Sturmian bounds for HeH₅⁶⁺ as a piece of the diamond lattice

Nuclei 1–6, of charges 1, 2, 1, 1, 1, 1, are fixed at (0,2,1), (1,1,2), (2,0,1), (3,1,0), (4,2,1) and (5,3,0), in units of 0.5/√3. An electron in ℝ³, at distances r₁, …, r₆ from them, has H = −½Δ − 1/r₁ − 2/r₂ − 1/r₃ − 1/r₄ − 1/r₅ − 1/r₆ in atomic units. We enclose its ground energy E.

Bounds are rounded outwards (lower ones down, upper ones up), and the ratios Mv/v up for E's lower bound and down for its upper one. Gaps and percentages of −E come from the printed bounds.

The point group is C₁, and no two sites are equivalent. The table gives the distances Rᵢⱼ, the potential of the other charges Zⱼ, and ⟨H⟩ (rounded up) in each nucleus's own 1s orbital. Distances, overlaps and matrices are shown rounded, but used unrounded.
site | to 1 | to 2 | to 3 | to 4 | to 5 | to 6 | Σ Zⱼ/Rᵢⱼ | 1s energy
1 | 0 | 0.5 | 0.816 | 0.957 | 1.15 | 1.5 | 7.80 | −5.09
2 | 0.5 | 0 | 0.5 | 0.816 | 0.957 | 1.41 | 6.98 | −7.69
3 | 0.816 | 0.5 | 0 | 0.5 | 0.816 | 1.26 | 9.24 | −5.41
4 | 0.957 | 0.816 | 0.5 | 0 | 0.5 | 0.816 | 8.72 | −5.40
5 | 1.15 | 0.957 | 0.816 | 0.5 | 0 | 0.5 | 8.18 | −5.24
6 | 1.5 | 1.41 | 1.26 | 0.816 | 0.5 | 0 | 6.10 | −4.63
Site 2 gives E ≤ −7.69, and merging all 7 units of charge gives E ≥ −24.5.

In the inner product of −½Δ + k²/2, k/rᵢ = Σₙ Pᵢₙ/n, where Pᵢₙ projects on the n² Sturmians of shell n about site i (hydrogen orbitals, all with exponent k). So H ≥ −k²/2 exactly when K = Σ ZᵢPᵢₙ/n is at most k (Birman–Schwinger). Past shell N, replacing 1/n by 1/(N+1) raises K and gives a lower bound on E, while replacing it by 0 gives an upper bound. As Σₙ Pᵢₙ = 1, either leaves a finite matrix.

For N = 1, K ≤ 3.5 + ½Σ ZᵢPᵢ₁, and that sum's nonzero eigenvalues are those of Mᵢⱼ = S(Rᵢⱼ)Zⱼ, with the overlap S(R) = (1+kR)e^(−kR). For a positive v, the top one lies between the least and greatest (Mv)ᵢ/vᵢ (Collatz–Wielandt). At k = 4.8, S(0.5) = 0.308, S(0.816) = 0.098, S(0.957) = 0.056, S(1.15) = 0.026, S(1.26) = 0.017, S(1.41) = 0.0088 and S(1.5) = 0.0061. Here are M and a v:
M | 1 | 2 | 3 | 4 | 5 | 6 | v | Mv/v
1 | 1 | 0.617 | 0.098 | 0.056 | 0.026 | 0.006 | 2 | 2.096
2 | 0.308 | 2 | 0.308 | 0.098 | 0.056 | 0.009 | 3 | 2.499
3 | 0.098 | 0.617 | 1 | 0.308 | 0.098 | 0.017 | 2 | 2.389
4 | 0.056 | 0.195 | 0.308 | 1 | 0.308 | 0.098 | 2 | 1.862
5 | 0.026 | 0.113 | 0.098 | 0.308 | 1 | 0.308 | 1 | 2.511
6 | 0.006 | 0.018 | 0.017 | 0.098 | 0.308 | 1 | 1 | 1.603
So K ≤ 3.5 + 2.511/2 ≤ 4.8, and E ≥ −11.52.
For the upper bound, K ≥ Σ ZᵢPᵢ₁. At k = 3.1, S(0.5) = 0.541, S(0.816) = 0.281, S(0.957) = 0.204, S(1.15) = 0.128, S(1.26) = 0.099, S(1.41) = 0.067 and S(1.5) = 0.054. Here are M and a v:
M | 1 | 2 | 3 | 4 | 5 | 6 | v | Mv/v
1 | 1 | 1.082 | 0.281 | 0.204 | 0.128 | 0.054 | 4 | 3.301
2 | 0.541 | 2 | 0.541 | 0.281 | 0.204 | 0.067 | 6 | 3.123
3 | 0.281 | 1.082 | 1 | 0.541 | 0.281 | 0.099 | 5 | 3.164
4 | 0.204 | 0.562 | 0.541 | 1 | 0.541 | 0.281 | 4 | 3.269
5 | 0.128 | 0.408 | 0.281 | 0.541 | 1 | 0.541 | 3 | 3.536
6 | 0.054 | 0.134 | 0.099 | 0.281 | 0.541 | 1 | 2 | 3.132
So K reaches 3.123 ≥ 3.1, and E ≤ −4.805.

More shells, with k tuned, give these bounds in interval arithmetic.
N | functions | tail 7/(N+1) | lower | upper | gap/(−E) | time
1 | 6 | 7/2 | −11.1 | −4.9 | 71% | 20 ms
2 | 30 | 7/3 | −9.25 | −7.35 | 22% | 20 ms
3 | 84 | 7/4 | −8.93 | −8.33 | 6.8% | 30 ms
4 | 180 | 7/5 | −8.85 | −8.62 | 2.6% | 40 ms
6 | 546 | 1 | −8.806 | −8.747 | 0.67% | 0.2 s
8 | 1224 | 7/9 | −8.797 | −8.772 | 0.28% | 1.4 s
9 | 1710 | 7/10 | −8.795 | −8.777 | 0.21% | 2.6 s
From N = 6 to 9 the gap falls like N^−2.9. The upper bound passes site 2's −7.69 by N = 3. An uncertified Ritz calculation in 303 Gaussians gives −8.788.

A cut only misprices the weight beyond it. Here, uncertified, are the N = 9 trial state's weights ⟨Pᵢₙ⟩ in percent, the Gaussians' ⟨1/rᵢ⟩ = −∂E/∂Zᵢ, and the same derivative of the N = 2 lower bound.
site | n=1 | 2 | 3 | 4 | 5 | n>5 | ⟨1/rᵢ⟩ | at N=2
1 | 23.1 | 45.6 | 24.2 | 4.1 | 1.3 | 1.7 | 1.61 | 1.82
2 | 58.2 | 32.1 | 7.3 | 1.4 | 0.5 | 0.5 | 2.25 | 2.71
3 | 43.8 | 45.3 | 7.6 | 1.6 | 0.7 | 1.0 | 2.02 | 2.15
4 | 29.9 | 42.6 | 19.2 | 4.2 | 1.8 | 2.3 | 1.71 | 1.75
5 | 17.3 | 35.5 | 31.0 | 9.4 | 3.0 | 3.8 | 1.41 | 1.48
6 | 3.2 | 14.9 | 30.4 | 27.9 | 11.7 | 11.9 | 0.916 | 1.17
So ⟨−½Δ⟩ ≈ −8.788 + 1.61 + 2×2.25 + 2.02 + 1.71 + 1.41 + 0.916 ≈ 3.4. Cutting only some sites from 6 shells to 2 drops the lower bound from −8.806 to −9.006 for {6} (2.3% of −E), −8.871 for {5} (0.74%), −8.843 for {4} (0.42%), −8.834 for {1} (0.32%), −8.826 for {2} (0.23%) and −8.822 for {3} (0.18%).

Changing the charge of {4}, at N = 6:
charge | E
0.25 | [−7.613, −7.548]
0.5 | [−7.992, −7.930]
0.75 | [−8.389, −8.328]
1 | [−8.806, −8.747]
1.25 | [−9.247, −9.189]
1.5 | [−9.715, −9.658]
E is concave in it, with slope −⟨1/r₄⟩. So the chords from 1 to 0.25 and 1.5 prove 1.5 ≤ ⟨1/r₄⟩ ≤ 1.94.